Elementary eigenfunctions of Be³⁺ beside an antiproton at E = −1/2

An electron in ℝ³ has H = −½Δ − 4/r_A + 1/r_B in atomic units, with A and B fixed R apart. In ξ = (r_A+r_B)/R and η = (r_B−r_A)/R, some eigenfunctions are an exponential times a polynomial. At which distances does that happen for axial angular momentum 0 and energy −1/2? Which levels are these, and what bounds follow at other R?

Bounds are rounded outwards (lower ones down, upper ones up). Slacks come from the printed bounds.

Put p = (1/2)R and ψ = f(ξ)g(η). Then 2r_Ar_B(H + 1/2) acts on fg as X + Y, where
X = −(ξ²−1)∂² − 2ξ∂ + p²(ξ²−1) − 6pξ and Y = −(1−η²)∂² + 2η∂ + p²(1−η²) − 10pη,
the last coefficients being R times the charges' sum 3 and difference 5. A solution needs Xf = αf and Yg = −αg. With s = ξ − 1, X acts as follows on the powers of s that multiply e^(−ps):
1 → −4p − 4ps,
s → −2 − 2s − 2ps²,
s² → −8s + (4p − 6)s².
So it keeps polynomials of degree 2. In w = −η − 1, −Y has the same form, and keeps those of degree 4:
1 → −8p − 8pw,
w → −2 + (−4p − 2)w − 6pw²,
w² → −8w − 6w² − 4pw³,
w³ → −18w² + (4p − 12)w³ − 2pw⁴,
w⁴ → −32w³ + (8p − 20)w⁴.

The leading minors of α minus the first tridiagonal matrix are
α + 4p,
α² + 4pα + 2α,
α³ + 8α² − 16p²α + 12α − 64p².
The leading minors of α minus the second tridiagonal matrix are
α + 8p,
α² + 12pα + 2α + 32p²,
α³ + 12pα² + 8α² + 32p²α + 24pα + 12α − 192p²,
α⁴ + 8pα³ + 20α³ − 16p²α² + 64pα² + 108α² − 128p³α − 768p²α + 96pα + 144α − 1536p³ − 2304p²,
α⁵ + 40α⁴ − 80p²α³ + 508α³ − 2368p²α² + 2304α² + 1024p⁴α − 19968p²α + 2880α + 12288p⁴ − 46080p².
Eliminating α, the two determinants share a root, for p ≠ 0, exactly when 576p⁶ − 2128p⁴ − 252p² + 405 = 0. That has 2 positive roots. The zeros of f on ξ > 1 and of g on |η| < 1 then say which level it is, by Sturm's theorem, and it is named after its united-atom limit.

p ≈ 0.6327, R₀ in [1.2654, 1.2655], α ≈ −2.83: f ≈ (ξ+0.59)(ξ−3.09)e^(−pξ) has one node and g ≈ (η+8.28)(η+4.19)(η+1.80)(η−0.70)e^(pη) has one node, so this is 3pσ.
p ≈ 1.939, R₀ in [3.8786, 3.8787], α ≈ −10.41: f ≈ (ξ+0.87)(ξ+0.27)e^(−pξ) has no node and g ≈ (η+2.51)(η+1.32)(η−0.46)(η−0.90)e^(pη) has 2 nodes, so this is 3dσ.

By the virial theorem the product RE falls along a level as R grows. So (−1/2)R₀/R is a lower bound at every R < R₀, and an upper bound at every R > R₀. Here it is beside enclosures from long Laguerre and Legendre series with proved tails, the slack being its distance from their nearer end:
level | R | bound | enclosure | slack/(−E)
3pσ | 1.2 | E ≥ −0.5273 | [−0.4946, −0.4945] | 6.6%
3pσ | 1.3 | E ≤ −0.4866 | [−0.5030, −0.5029] | 3.2%
3dσ | 3.5 | E ≥ −0.5541 | [−0.4720, −0.4719] | 17%
3dσ | 4 | E ≤ −0.4848 | [−0.5096, −0.5095] | 4.8%